Ground-space overlaps and the gap of a 5-state chain with a matrix-product ground state

On an infinite chain with the states |0⟩, |1⟩, |2⟩, |3⟩, |4⟩, Ω has amplitudes ⋯A(s₁)A(s₂)⋯, where
A(0) = [[1,1,0], [−1,1,0], [0,0,1]]
A(1) = [[0,0,1], [0,0,0], [−1,−1,0]]
A(2) = [[0,0,1], [0,0,1], [1,−1,0]]
A(3) = [[0,0,1], [0,0,−1], [−1,1,0]]
A(4) = [[1,1,0], [1,−1,0], [0,0,−1]]
In H = Σhᵢ, each h projects 2 adjacent sites on the kernel of their density matrix in Ω. Bound the bulk gap Δ.

All bounds are rounded outwards (lower ones down, upper ones up). Percentages come from the printed bounds.

The entries of A(s₁)A(s₂) give the 2-site states that occur in Ω:
(1,1): 2|04⟩ − |11⟩ + |12⟩ − |13⟩ − |21⟩ + |22⟩ − |23⟩ − |31⟩ + |32⟩ − |33⟩ + 2|44⟩
(1,2): 2|00⟩ − |11⟩ − |12⟩ + |13⟩ − |21⟩ − |22⟩ + |23⟩ − |31⟩ − |32⟩ + |33⟩ + 2|40⟩
(1,3): |01⟩ + 2|02⟩ + |10⟩ − |14⟩ + |20⟩ − |24⟩ + |30⟩ − |34⟩ + |41⟩ + 2|42⟩
(2,1): −2|00⟩ − |21⟩ + |22⟩ − |23⟩ + |31⟩ − |32⟩ + |33⟩ + 2|40⟩
(2,2): −2|04⟩ − |21⟩ − |22⟩ + |23⟩ + |31⟩ + |32⟩ − |33⟩ + 2|44⟩
(2,3): −|01⟩ − 2|03⟩ + |20⟩ − |24⟩ − |30⟩ + |34⟩ + |41⟩ + 2|43⟩
(3,1): −|01⟩ + |02⟩ − |03⟩ − 2|14⟩ + 2|20⟩ − 2|30⟩ + |41⟩ − |42⟩ + |43⟩
(3,2): −|01⟩ − |02⟩ + |03⟩ − 2|10⟩ + 2|24⟩ − 2|34⟩ + |41⟩ + |42⟩ − |43⟩
(3,3): |00⟩ − |04⟩ − |11⟩ − 2|12⟩ + |21⟩ + 2|23⟩ − |31⟩ − 2|33⟩ − |40⟩ + |44⟩
They span 9 of 25 dimensions. Products of length 2 span all 3×3 matrices and 3 sites have exactly 9 zero-energy states. So on any longer stretch those differ only by their end indices, and Ω is the infinite chain's only one.

Lower bounds. Let εₘ be the least nonzero level of m consecutive terms with open ends. Terms more than 1 apart commute, so their products are ≥ 0, and ‖h‖ ≤ 1. Squaring the block and adding its translates, as Knabe did, then gives Δ ≥ (mεₘ − 1)/(m − 1), which no length below makes positive. A semidefinite program also looks for a γ for which H² − γH splits into positive m-term pieces and positive distant products, so Δ ≥ γ.
m | largest matrix | εₘ ≥ | unknowns in the program | γ | seconds
2 | 63 | 0.0876 | 72 | fails (≈ −0.41) | 0.05
3 | 313 | 0.0709 | – | not run | 0.07

The transfer map E(X) = ΣA(s)XA(s)ᵀ is [[2,2,2,2,3], [0,0,0,0,0], [0,0,0,0,0], [2,−2,−2,2,2], [3,−1,−1,3,2]] on X₁₁,X₁₂,X₂₁,X₂₂,X₃₃ and [[0,0,−1,−1], [−2,2,2,−2], [−1,−1,0,0], [2,−2,−2,2]] on X₁₃,X₂₃,X₃₁,X₃₂. From (x + 1)²x⁴(x − 7)(x² − 5x + 8) = 0 its top eigenvalue is λ = 7, with left eigenvector L = [[7,−1,0], [−1,7,0], [0,0,7]] and right R = diag(19, 16, 21). The next in modulus is 2.83e^(±0.15πi), so the correlation length is 1.10.

Inner products of n-site ground states are entries of Eⁿ, here block by block:
E²: [[17,−3,−3,17,16], [0,0,0,0,0], [0,0,0,0,0], [14,−2,−2,14,14], [18,−2,−2,18,19]]; [[−1,3,2,−2], [−10,6,10,−6], [2,−2,−1,3], [10,−6,−10,6]]
E³: [[116,−16,−16,116,117], [0,0,0,0,0], [0,0,0,0,0], [98,−14,−14,98,98], [129,−19,−19,129,128]]; [[−12,8,11,−9], [−34,14,34,−14], [11,−9,−12,8], [34,−14,−34,14]]
They fix δ = ‖G_XY G_YZ − G_XYZ‖, where G projects on the zero-energy states of adjacent stretches X, Y, Z. Following Fannes, Nachtergaele and Werner, cover the chain by blocks XY of m terms, s = |X| = |Z| sites apart. Each is at least εₘ(1 − G), and those projectors add up to an operator with gap at least 1 − 2δ. Averaging over the s placements gives Δ ≥ (s/m)εₘ(1 − 2δ):
2+1+2 sites: δ ≤ 0.812, no bound
2+2+2 sites: δ ≤ 0.481, Δ ≥ (2/3)·0.0709·0.038 ≥ 0.00179
Nachtergaele's martingale method instead sorts an excitation by the leftmost site Z at which it leaves the ground space. If YZ has n sites and m terms, X is infinite and δ√n < 1, then Δ ≥ εₘ(1 − δ√n)²/m:
∞+2+1 sites: δ ≤ 0.522, δ√3 ≤ 0.905, Δ ≥ 0.0876·0.095²/2 ≥ 0.000395
∞+3+1 sites: δ ≤ 0.254, δ√4 ≤ 0.508, Δ ≥ 0.0709·0.492²/3 ≥ 0.00572

One site has density matrix [[643,0,0,0,−147], [0,392,105,189,0], [0,105,497,−245,0], [0,189,−245,581,0], [−147,0,0,0,631]]/2744. A single mode Σₓe^(ikx)(Oₓ − ⟨O⟩)Ω is orthogonal to Ω, so Δ is at most its energy f/S, where f and S are the Fourier sums over all x of ⟨O₀†HOₓ⟩ and of the connected Cₓ = ⟨O₀†Oₓ⟩. Cₓ and S come from unrounded values. The 9 best distinct bounds from the |s⟩⟨t|, with k the best multiple of π/2 or π/3 for each O:
O | ⟨O⟩ | C₀, C₁, C₂ | f | k | S | Δ ≤
|0⟩⟨1| | 0 | 1/7, 1/49, −0.00841 | 0.1567 − 0.002286 cos k | π/3 | 0.1919 | 0.811
|0⟩⟨2| | 0 | 71/392, 37/1372, 0.00855 | 0.2107 + 0.01611 cos k | 0 | 0.2561 | 0.886
|0⟩⟨3| | 0 | 83/392, 43/1372, 76/16807 | 0.2369 + 0.01203 cos k | 0 | 0.2796 | 0.891
|2⟩⟨0| | 0 | 643/2744, 37/1372, 0.00855 | 0.283 + 0.0246 cos k | 0 | 485/1568 | 0.995
|2⟩⟨1| | 15/392 | 0.141, −0.0177, −0.00407 | 0.166 − 0.0141 cos k | 2π/3 | 0.163 | 1.07
|3⟩⟨4| | 0 | 631/2744, 10/343, 0.0253 | 0.2991 + 0.002502 cos k | 0 | 0.3716 | 0.812
|4⟩⟨0| | −3/56 | 0.231, 0.00416, −15/21952 | 0.2283 + 0.001338 cos k | 0 | 0.2386 | 0.963
|4⟩⟨1| | 0 | 1/7, −1/49, 0.00263 | 0.140 − 0.00820 cos k | π | 0.190 | 0.780
|4⟩⟨3| | 0 | 83/392, 10/343, 0.0253 | 0.226 − 0.00865 cos k | 0 | 0.353 | 0.616
Optimizing a plane wave of one tensor that replaces the A's on 1, 2, 3 sites (36, 180, 900 parameters, 4 s) gives Δ ≤ 0.0503, 0.0445, 0.0441 at k = 0.

So 0.00572 ≤ Δ ≤ 0.0441, a width of 87% of the upper bound. Overlapping blocks reach 4.1% of the upper bound, and the martingale method 13%.